Classical Heisenberg spins on the honeycomb lattice, with J₁, J₃, J₄, J₅ and J₆

The infinite honeycomb lattice consists of the integer points (x, y) with x − y not divisible by 3, with metric R² = x² + xy + y². Each site has a classical unit vector S in three dimensions, and H = Σ J Sᵢ·Sⱼ, counting each pair once, with couplings labelled by symmetry class.

class | R² | example | pairs per site
1 | 1 | (1,0) to (0,1) | 3/2
3 | 4 | (−1,0) to (1,0) | 3/2
4 | 7 | (−2,0) to (0,1) | 3
5 | 9 | (−2,0) to (1,0) | 3
6 | 12 | (−2,0) to (0,2) | 3

Bound the ground-state energy per site, E₀, for (J₁, J₃, J₄, J₅, J₆) = (5, −3, −1, 1, −2), (−5, 1, 1, 1, 1), (8, −1, −1, 1, 1) and (−20, 8, 1, 1, −1).

Decimal bounds are rounded outwards (lower ones down, upper ones up). Gaps come from the printed bounds.

The Luttinger–Tisza method relaxes |S| = 1 on every site to ⟨|S|²⟩ = 1 on average. The energy is then a quadratic form in Fourier modes, so E₀ ≥ min λ(k), where λ is the lowest eigenvalue of Λ = ½ Σ J e^(ik·r), summed over the separations r from one sublattice to another. Here k·r = ux + vy, and the sublattices are those of (0,1) and (1,0). The nonzero upper entries are
Λ₁₁ = Λ₂₂ = J₅(cos 3u + cos(3u−3v) + cos 3v) + J₆(cos(4u−2v) + cos(2u+2v) + cos(2u−4v))
Λ₁₂ = (1/2)J₁(e^(i(u−v)) + e^(iv) + e^(−iu)) + (1/2)J₃(e^(2iu) + e^(−2iv) + e^(i(−2u+2v))) + (1/2)J₄(e^(i(3u−2v)) + e^(i(2u−3v)) + e^(i(u+2v)) + e^(i(−u+3v)) + e^(i(−2u−v)) + e^(i(−3u+v)))

Symmetric points of the zone, with some exact eigenvalues, are:
k₁ = (0°, 0°): (6J₅ + 6J₆ − 3J₁ − 3J₃ − 6J₄)/2, (3J₁ + 3J₃ + 6J₄ + 6J₅ + 6J₆)/2
k₂ = (120°, 0°): (6J₅ − 3J₆)/2 (×2)
k₃ = (120°, 60°): (3J₃ + 6J₆ − J₁ − 2J₄ − 2J₅)/2, (J₁ − 3J₃ + 2J₄ − 2J₅ + 6J₆)/2

For (5, −3, −1, 1, −2), in terms of each class's mean C = ⟨Sᵢ·Sⱼ⟩, the energy per site is E = (15/2)C₁ − (9/2)C₃ − 3C₄ + 3C₅ − 6C₆ ≥ −24. A squared sum of the spins a, b, c, … of a cluster is never negative, and averaging it over the cluster's symmetry images constrains these means. Brackets give the classes of its pairs. Elaborate squares can do better than simple ones, but are listed only where they match the best bound from λ.
On the 5-site cluster a (2,0), b (0,1), c (0,2), d (2,3), e (0,4) [bc in class 1; ab, de in a further class 2, with R² = 3; ac, ce in 3; cd in 4; ad, be in 5; ae, bd in 6], ⟨|2b + 2c − a − 2d − e|²⟩ = 14 + 8C₁ − 8C₃ − 8C₄ − 6C₆, so L₁ = 7 + 4C₁ − 4C₃ − 4C₄ − 3C₆ ≥ 0.
On the 5-site cluster a (0,−1), b (1,0), c (2,0), d (−1,1), e (2,1) [bc, ce in 1; ab, ad, bd, be in 2; ac, cd in 4; de in 5; ae in 6], ⟨|b + c + d + 3e − 2a|²⟩ = 16 + 8C₁ − 2C₄ + 6C₅ − 12C₆, so L₂ = 8 + 4C₁ − C₄ + 3C₅ − 6C₆ ≥ 0.
On a (1,0), b (0,1), c (2,1), d (3,1), e (0,2) [ab, be, cd in 1; ac, ae, ce in 2; bc in 3; ad, de in 4; bd in 5], ⟨|2a + 3b − c + 2d + 2e|²⟩ = 22 + 20C₁ − 6C₃ + 16C₄ + 12C₅, so L₃ = 11 + 10C₁ − 3C₃ + 8C₄ + 6C₅ ≥ 0.
On a (−1,0), b (1,0), c (2,0), d (0,1), e (1,2), f (−1,3) [bc, bd in 1; ad, cd, ce, de, df, ef in 2; ab, be in 3; bf in 4; ac, af, cf in 5; ae in 6], ⟨|a + b + c + d − e + f|²⟩ = 6 + 4C₁ + 2C₄ + 6C₅ − 2C₆, so L₄ = 3 + 2C₁ + C₄ + 3C₅ − C₆ ≥ 0. So E + 13 = (53/56)L₁ + (27/56)L₂ + (1/8)L₃ + (15/56)L₄ + (19/56)(1 − C₃) ≥ 0.
In floating point, λ = −3, 6, −13 at the symmetric points. The least found is −13, at k₃.
Collinear spins at azimuth k·r + φ on the site at r (one φ for each sublattice), with k = (180°, 180°), φ = (0°, 0°), all at polar angle 90° (as whenever none is given), have C = (−1/3, 1, −1/3, −1/3, 1) and E = −13. So E₀ = −13. Relative to the size of the upper bound, the gaps were 85% (bonds) and 0 (squares). The lower bound used only ⟨|S|²⟩ = 1, so it holds for every mode. The uniform mode has eigenvalue −3, so at magnetization M, E ≥ −13 + 10M², and a field h ≥ 20, which adds −hM, saturates the spins.

For (−5, 1, 1, 1, 1), E = −(15/2)C₁ + (3/2)C₃ + 3C₄ + 3C₅ + 3C₆ ≥ −18.
On (2,−2), (−2,0), (0,2) [all pairs in class 6], ⟨|a + b + c|²⟩ = 3 + 6C₆, so L₅ = 1 + 2C₆ ≥ 0.
On the centred hexagon a (2,−2), b (0,−1), c (3,−1), d (1,0), e (−1,1), f (2,1), g (0,2) [ab, ac, ad, bd, be, cd, cf, de, df, dg, eg, fg in 2; ae, af, bc, bg, cg, ef in 5; ag, bf, ce in 6], L₆ = ⟨|a + b + c − d + e + f + g|²⟩ = 7 + 12C₅ + 6C₆ ≥ 0.
On the centred triangle a (1,−1), b (1,0), c (2,0), d (0,1) [ab, bc, bd in 1; ac, ad, cd in 2], ⟨|a − 2b + c + d|²⟩ = 7 − 12C₁ + 6C₂ ≥ 0. On the sites of L₃, ⟨|a − b − c + d + e|²⟩ = 5 − 6C₁ + 2C₃ + 4C₄ − 2C₅ − 2C₂ ≥ 0. Adding these two with weights 1 and 3 cancels C₂ and leaves 22 − 30C₁ + 6C₃ + 12C₄ − 6C₅ ≥ 0, or L₇ = 11 − 15C₁ + 3C₃ + 6C₄ − 3C₅ ≥ 0. So E + 17/2 = (3/8)L₅ + (3/8)L₆ + (1/2)L₇ ≥ 0.
Here λ = 3, 3/2, −1 at the symmetric points. The least found is −17/2, at k = (60°, 0°).
Coplanar spins with k = (60°, 0°), φ = (0°, 0°) have C = (2/3, 0, −1/3, −1/3, −1/2) and E = −17/2. So E₀ = −17/2. The gaps were 112% (bonds) and 0 (squares).

For (8, −1, −1, 1, 1), E = 12C₁ − (3/2)C₃ − 3C₄ + 3C₅ + 3C₆ ≥ −45/2.
On a (0,−2), b (1,0), c (2,0), d (−2,2) [bc in 1; ab, bd in 4; ac, ad, cd in 6], L₈ = ⟨|a + b + 2c + d|²⟩ = 7 + 4C₁ + 4C₄ + 10C₆ ≥ 0.
On a (1,−1), b (−1,0), c (1,0), d (2,0), e (0,2) [ac, cd in 1; ab, ad, ce in 2; bc, de in 3; ae, be in 4; bd in 5], ⟨|a + b + 2c + d − e|²⟩ = 8 + 8C₁ + 2C₃ − 4C₄ + 2C₅, so L₉ = 4 + 4C₁ + C₃ − 2C₄ + C₅ ≥ 0.
On a (0,1), b (3,1), c (0,2), d (0,4) [ac in 1; cd in 3; bc in 4; ab, ad, bd in 5], L₁₀ = ⟨|2a + b + c + d|²⟩ = 7 + 4C₁ + 2C₃ + 2C₄ + 10C₅ ≥ 0.
On a (0,−1), b (1,0), c (2,0), d (0,1) [bc, bd in 1; ab, cd in 2; ad in 3; ac in 4], ⟨|b + c + d − a|²⟩ = 4 + 4C₁ − 2C₃ − 2C₄, so L₁₁ = 2 + 2C₁ − C₃ − C₄ ≥ 0. So E + 36867/2740 = (27/685)L₃ + (3/10)L₈ + (1431/1370)L₉ + (471/2740)L₁₀ + (759/274)L₁₁ ≥ 0.
Here λ = −3/2, 3/2, −5/2 at the symmetric points. The least found is −11.5718, at k = (56.8°, 0°). A grid of N steps along each reciprocal period misses at most B(2π/N)²/8, where B sums bounds on Λ's second derivatives in those phases. With B = 136/3, the grids N = 8, 64, 8192 (refined only where needed, in interval arithmetic) have the least λ = −11.1788, −11.5692, −11.57178, and so prove E₀ ≥ −14.7, −11.624, −11.5718.
Coplanar spins with k = (56.8°, 0°), φ = (0°, 180°) have C = (−0.698375, −0.066434, 0.279594, −0.323997, −0.493380) and E ≤ −11.5717. So −11.5718 ≤ E₀ ≤ −11.5717. The gaps were 94% (bonds), 16% (squares) and 0.00086% (Luttinger–Tisza, all from the grid and rounding).

For (−20, 8, 1, 1, −1), E = −30C₁ + 12C₃ + 3C₄ + 3C₅ − 3C₆ ≥ −51.
On a (−1,0), b (1,0), c (2,0), d (0,1) [bc, bd in 1; ad, cd in 2; ab in 3; ac in 5], L₁₂ = ⟨|a + 2b − c − d|²⟩ = 7 − 8C₁ + 4C₃ − 2C₅ ≥ 0.
On a (1,−1), b (1,0), c (2,0), d (−1,1), e (0,2) [ab, bc in 1; ac, bd, be, de in 2; ad, ce in 3; ae, cd in 4], L₁₃ = ⟨|a − b + c + d + e|²⟩ = 5 − 4C₁ + 4C₃ + 4C₄ ≥ 0.
On the sites of L₄, ⟨|a − b + c + d − e + f|²⟩ = 6 − 4C₁ − 2C₄ + 6C₅ − 2C₆, so L₁₄ = 3 − 2C₁ − C₄ + 3C₅ − C₆ ≥ 0.
On a (0,−1), b (−2,0), c (−1,0), d (1,0), e (0,1), f (0,2) [ac, bc, de, ef in 1; ab, ad, ce, df in 2; ae, cd in 3; be, cf in 4; af, bd in 5; bf in 6], ⟨|c + d + f − a − b − e|²⟩ = 6 − 8C₁ + 4C₃ + 4C₄ − 4C₅ − 2C₆, so L₁₅ = 3 − 4C₁ + 2C₃ + 2C₄ − 2C₅ − C₆ ≥ 0. So E + 1555/52 = (5/13)L₇ + (24/13)L₁₂ + (3/4)L₁₃ + (36/13)L₁₄ + (3/13)L₁₅ ≥ 0.
Here λ = −15, 9/2, −25 at the symmetric points. The least found is −25, at k₃. With B = 72, the grids N = 8, 64, 8192 each have the least λ = −25, and so prove E₀ ≥ −30.6, −25.087, −25.0001.
Collinear spins with k = (120°, 60°), φ = (0°, −60°) have C = (1/3, −1, 1/3, −1/3, 1) and E = −25. So −25.0001 ≤ E₀ ≤ −25. The gaps were 104% (bonds), 20% (squares) and 0.00040% (Luttinger–Tisza, all from the grid and rounding).